The order of the levels of a one-electron model of Cu

In the continuum in three dimensions, H = −½∇² + V(r) in atomic units, with V(r) = −(1 + 28/(1 + 2.9(e^(1.4r) − 1)))/r. The parameters are round model values. A level's label starts with its number of radial nodes plus ℓ + 1. In what order do the bound levels come, as 29 spin-½ particles fill them, and how short a proof does each step have?

Bounds are rounded outwards (lower ones down, upper ones up), and each staircase's heights away from the curve that it bounds, sometimes with an extra margin. Gaps between levels come from the printed numbers.

At a fixed energy ε, w = √r times the radial function obeys w″ = Qw in the variable ln r, with Q = (ℓ + ½)² + 2r²(V − ε). By Sturm's theorem its zeros count the sector's levels below ε, and raising Q can only remove zeros. So a staircase above Q can prove that one level is below ε, and a staircase below Q that the next is above. The table lists consecutive levels from a validated integration, with the running number of states. It then gives the gap to the next level, between the middles of their intervals and relative to the lower one's binding energy, a separating ε, and the fewest steps found for the two staircases, with at most 60 each and round radii.

level | E between | states | gap | ε | steps
1s | −323.2 and −323.1 | 2 | 88% | −124 | 5 + 4
2s | −38.09 and −38.08 | 4 | 12% | – | none found
2p | −33.53 and −33.52 | 10 | 86% | −19 | 7 + 6
3s | −4.602 and −4.601 | 12 | 32% | −3.6 | 47 + 54
3p | −3.151 and −3.150 | 18 | 80% | −1.4 | 12 + 6
3d | −0.6383 and −0.6382 | 28 | 44% | −0.5 | 38 + 40
4s | −0.3575 and −0.3574 | 30 | 54% | −0.22 | 26 + 30
4p | −0.1648 and −0.1647 | 36 | 43% | −0.12 | 19 + 26
5s | −0.09466 and −0.09465 | 38 | 33% | – | none found
5p | −0.06336 and −0.06335 | 44 | – | – | –
In this model the 29 particles leave one place free in 4s.

Three of these pairs of staircases are written out below. On a step of height ±k², let a be k times its length in ln r. Then y = w′/w becomes k(y + k tanh a)/(k + y tanh a) for +k², and k(y − k tan a)/(k + y tan a) for −k². A finite first step starts w at y = k, and the last step adds a zero if it's entered with y < −k. A wall is an infinitely high step, which starts w at zero or ends the count. Each row gives the radius where a step ends, its height (proved in interval arithmetic), a, the new y and the zeros so far. The proof itself uses unrounded a and y.

For 1s < −124, Q = 0.25 − 2r + 248r² − 560r/(29e^(1.4r) − 19), and a staircase above Q must give at least one zero:
r | height | a | y | zeros
0.014 | 0.26 | – | 0.5099 | 0
0.031 | −0.47 | 0.5450 | 0.06500 | 0
0.11 | −1.11 | 1.334 | −3.429 | 0
0.235 | 7.3 | 2.051 | 3.577 | 1
∞ | wall | – | – | 1

For 2s > −124, Q = 0.25 − 2r + 248r² − 560r/(29e^(1.4r) − 19), and a staircase below Q must give at most one zero:
r | height | a | y | zeros
0.0037 | 0.04 | – | 0.2000 | 0
0.0135 | −0.45 | 0.8683 | −0.4381 | 0
0.175 | −1.7 | 3.341 | −0.7519 | 1
∞ | 2.06 | – | k ≈ 1.435 | 1

For 2p < −19, Q = 2.25 − 2r + 38r² − 560r/(29e^(1.4r) − 19), and a staircase above Q must give at least one zero:
r | height | a | y | zeros
0.046 | 2.26 | – | 1.503 | 0
0.08 | 0.08 | 0.1565 | 0.8477 | 0
0.12 | −1 | 0.4055 | 0.3068 | 0
0.285 | −1.82 | 1.167 | −1.860 | 0
0.41 | 0.76 | 0.3170 | −4.612 | 0
0.74 | 14.98 | 2.285 | 4.910 | 1
∞ | wall | – | – | 1

For 3s > −19, Q = 0.25 − 2r + 38r² − 560r/(29e^(1.4r) − 19), and a staircase below Q must give at most two zeros:
r | height | a | y | zeros
0.0031 | 0.07 | – | 0.2646 | 0
0.0086 | −0.23 | 0.4893 | 0.007090 | 0
0.0175 | −0.69 | 0.5901 | −0.5461 | 0
0.033 | −1.4 | 0.7505 | −2.896 | 0
0.49 | −4.42 | 5.672 | −0.7241 | 2
∞ | 1.28 | – | k ≈ 1.131 | 2

For 3p < −1.4, Q = 2.25 − 2r + 2.8r² − 560r/(29e^(1.4r) − 19), and a staircase above Q must give at least two zeros:
r | height | a | y | zeros
0.036 | 2.26 | – | 1.503 | 0
0.064 | 0.43 | 0.3773 | 0.9526 | 0
0.091 | −0.68 | 0.2902 | 0.5251 | 0
0.12 | −1.56 | 0.3455 | 0.06562 | 0
0.16 | −2.34 | 0.4401 | −0.6417 | 0
0.27 | −3.18 | 0.9331 | −5.926 | 0
0.69 | −4.55 | 2.001 | −0.1820 | 1
0.89 | −3.4 | 0.4693 | −1.176 | 1
1.15 | −1.45 | 0.3086 | −2.265 | 1
1.55 | 2.19 | 0.4417 | −4.526 | 1
2.7 | 16.06 | 2.224 | 5.920 | 2
∞ | wall | – | – | 2

For 3d > −1.4, Q = 6.25 − 2r + 2.8r² − 560r/(29e^(1.4r) − 19), and a staircase below Q must give no zeros:
r | height | a | y | zeros
0.125 | 1.54 | – | 1.241 | 0
0.19 | 0.32 | 0.2369 | 0.9089 | 0
0.27 | −0.57 | 0.2653 | 0.5303 | 0
0.81 | −1.2 | 1.203 | −1.026 | 0
1.2 | 0.09 | 0.1179 | −1.655 | 0
∞ | 2.96 | – | k ≈ 1.720 | 0